Free energy of the Ising antiferromagnet on a three-dimensional net with coordination 4 and 5

The infinite net has sites A, B and C in each cell (x,y,z). The bonds are A–B, A–B(0,1,0), A–C, A–C(0,1,−1), B–B(0,0,1), B–C(−1,0,0), C–C(0,0,1) and their translates, where a bare letter means cell 0. Each site has a spin + or −, and δᵢⱼ is 1 for equal spins and 0 otherwise. The Boltzmann weight has a factor (3/5)^δᵢⱼ for each bond. Up to a shift of the energy's zero, that is H = −ΣJσᵢσⱼ with βJ = −0.255. Z sums these weights on a box of N sites with free boundaries. Bound p = lim (ln Z)/N, which is −βf per site.

Bounds are rounded outwards (lower ones down, upper ones up), and the gaps between them come from the printed numbers.

The best product state found is uniform. By Gibbs–Bogoliubov, p is at least any state's entropy plus its mean log weight, here ln 2 + (7/6) ln(3/5), so p ≥ 0.0971.

Order the sites by z, then y, then x, then letter, and write the weight as a product of one factor W per site, which depends on that site and on a few earlier ones, its shield. Summing over the last site turns its W into a number R(shield), and so on backwards, so each site multiplies Z by between min R and max R. Moving a positive factor from some sites in one W to their translates in another leaves p unchanged, and can make R more even. Each site is numbered 0, and its shield 1, 2, … is the first k of its list, but always includes those before the semicolon, with which it interacts.
A: C(0,1,−1); C(0,0,−1), B(0,1,−1), C(−1,0,0), A(0,−1,0), B(0,0,−1), C(−1,1,−1), C(0,2,−1), A(1,−1,0), B(1,0,−1), C(0,−1,0), C(−1,2,−1)
B: A, C(−1,0,0), A(0,−1,0), B(0,0,−1); C(0,−1,0), C(0,0,−1), B(0,−1,0), C(0,1,−1), C(−1,1,−1), C(0,2,−1), B(0,1,−1), A(1,−1,0)
C: A, C(0,0,−1); A(1,−1,0), B(1,0,−1), C(0,−1,0), B, C(1,1,−1), B(0,−1,0), B(1,−1,0), C(−1,0,0), C(0,1,−1), C(1,0,−1)
Shield states are listed up to reversing all spins.

With nothing moved, only the sites that interact with site 0 matter.
A: W = (3/5)^δ₀₁, and R = 3/5 + 1 = 8/5 always.
B: W = (3/5)^(δ₀₁ + δ₀₂ + δ₀₃ + δ₀₄), so R(++++) = 81/625 + 1 = 706/625, R(++−−) = R(+−+−) = R(+−−+) = 2×9/25 = 18/25, and otherwise R = 102/125.
C: W = (3/5)^(δ₀₁ + δ₀₂), so R(++) = 9/25 + 1 = 34/25, R(+−) = 2×3/5 = 6/5.
Hence 8/5 × 18/25 × 6/5 ≤ e^(3p) ≤ 8/5 × 706/625 × 34/25, and 0.107 ≤ p ≤ 0.300.

At k = 2, move factors from 1,2 of C to 0,2 of A.
A: W = (3/5)^δ₀₁ · (7/6)^δ₀₂, so R(++) = 7/10 + 1 = 17/10, R(+−) = 3/5 + 7/6 = 53/30.
B: W = (3/5)^(δ₀₁ + δ₀₂ + δ₀₃ + δ₀₄), so R(++++) = 81/625 + 1 = 706/625, R(++−−) = R(+−+−) = R(+−−+) = 2×9/25 = 18/25, and otherwise R = 102/125.
C: W = (3/5)^(δ₀₁ + δ₀₂) · (6/7)^δ₁₂, so R(++) = 54/175 + 6/7 = 204/175, R(+−) = 2×3/5 = 6/5.
Hence 17/10 × 18/25 × 204/175 ≤ e^(3p) ≤ 53/30 × 706/625 × 6/5, and 0.118 ≤ p ≤ 0.292.

At k = 4, move factors from 1,2 of B to 0,4 of A; 2,3 of B to 0,3 of C; 2,4 of B to 0,4 of C; 1,2 of C to 0,2 of A and 2,4 of C to 2,0 of B.
A: W = (3/5)^δ₀₁ · (9/8)^δ₀₄ · (8/7)^δ₀₂, so R(++++) = R(++−+) = 27/35 + 1 = 62/35, R(+++−) = R(++−−) = 24/35 + 9/8 = 507/280, R(+−++) = R(+−−+) = 27/40 + 8/7 = 509/280, R(+−+−) = R(+−−−) = 3/5 + 9/7 = 66/35.
B: W = (3/5)^(δ₀₁ + δ₀₂ + δ₀₃ + δ₀₄) · (8/9)^(δ₁₂ + δ₂₃ + δ₂₄) · (18/19)^δ₀₂, so R(++++) = 0.08623 + 0.70233 ≈ 0.7886, R(+++−) = R(++−+) = R(+−−−) = 0.1617 + 0.4741 = 0.6358, R(++−−) = R(+−+−) = R(+−−+) = 0.3032 + 0.3200 = 0.6232, R(+−++) = 0.2160 + 0.5684 = 0.7844.
C: W = (3/5)^(δ₀₁ + δ₀₂) · (9/8)^(δ₀₃ + δ₀₄) · (7/8)^δ₁₂ · (19/18)^δ₂₄, so R(++++) = 1.344, R(+++−) = 0.3544 + 0.9844 ≈ 1.339, R(++−+) = 1.413, R(++−−) = 1.422, R(+−++) = 1.359, R(+−+−) = 1.425, R(+−−+) = 1.350, R(+−−−) = 0.633 + 0.802 = 1.435.
Hence, rounding outwards, 62/35 × 0.6231 × 1.338 ≤ e^(3p) ≤ 66/35 × 0.7886 × 1.435, and 0.129 ≤ p ≤ 0.253.

Next, arbitrary moved factors are optimized for each side separately, the lower one by a local search. The upper bound is then the Markov entropy decomposition, which replaces the entropy per site by that of a site given its shield. Gaps are relative to Δ = p − 0.0972, the gain over uniformly random states, which is 0.0765 at the midpoint of the best bounds.
k | shield states | p ≥ | p ≤ | gap/Δ | time
1 | 11 | 0.107 | 0.300 | 252% | 0.07 s
2 | 12 | 0.124 | 0.285 | 210% | 0.07 s
3 | 16 | 0.124 | 0.250 | 165% | 0.09 s
4 | 24 | 0.134 | 0.228 | 123% | 0.1 s
6 | 96 | 0.156 | 0.191 | 46% | 0.2 s
8 | 384 | 0.163 | 0.184 | 27% | 0.2 s
10 | 1,536 | 0.168 | 0.179 | 14% | 0.7 s
12 | 6,144 | 0.1692 | 0.1781 | 12% | 10 s

The Bethe approximation, 0.1725, is not excluded by the bounds. At k = 8, the upper bound is 0.300 with nothing moved, no better with one-site factors, 0.185 with pairs, no better with triples and 0.184 with four-site factors, as with all factors.

The local distribution that attains the k = 12 upper bound has, uncertified, ⟨δᵢⱼ⟩ = 0.358, against 0.500 in the product state. With the weight (3/5)^(δᵢⱼ) changed to w^(δᵢⱼ), w = 1/2 gives p ≤ 0.0379 and w = 18/25 gives p ≤ 0.3423. As p is convex in ln w, with slope (7/3)⟨δᵢⱼ⟩, chords to p ≥ 0.1692 prove 0.308 ≤ ⟨δᵢⱼ⟩ ≤ 0.407, averaged over bonds. For the entropy s = p − (7/3)⟨δᵢⱼ⟩ ln(3/5) that means 0.53 ≤ s ≤ 0.67, out of ln 2 = 0.693.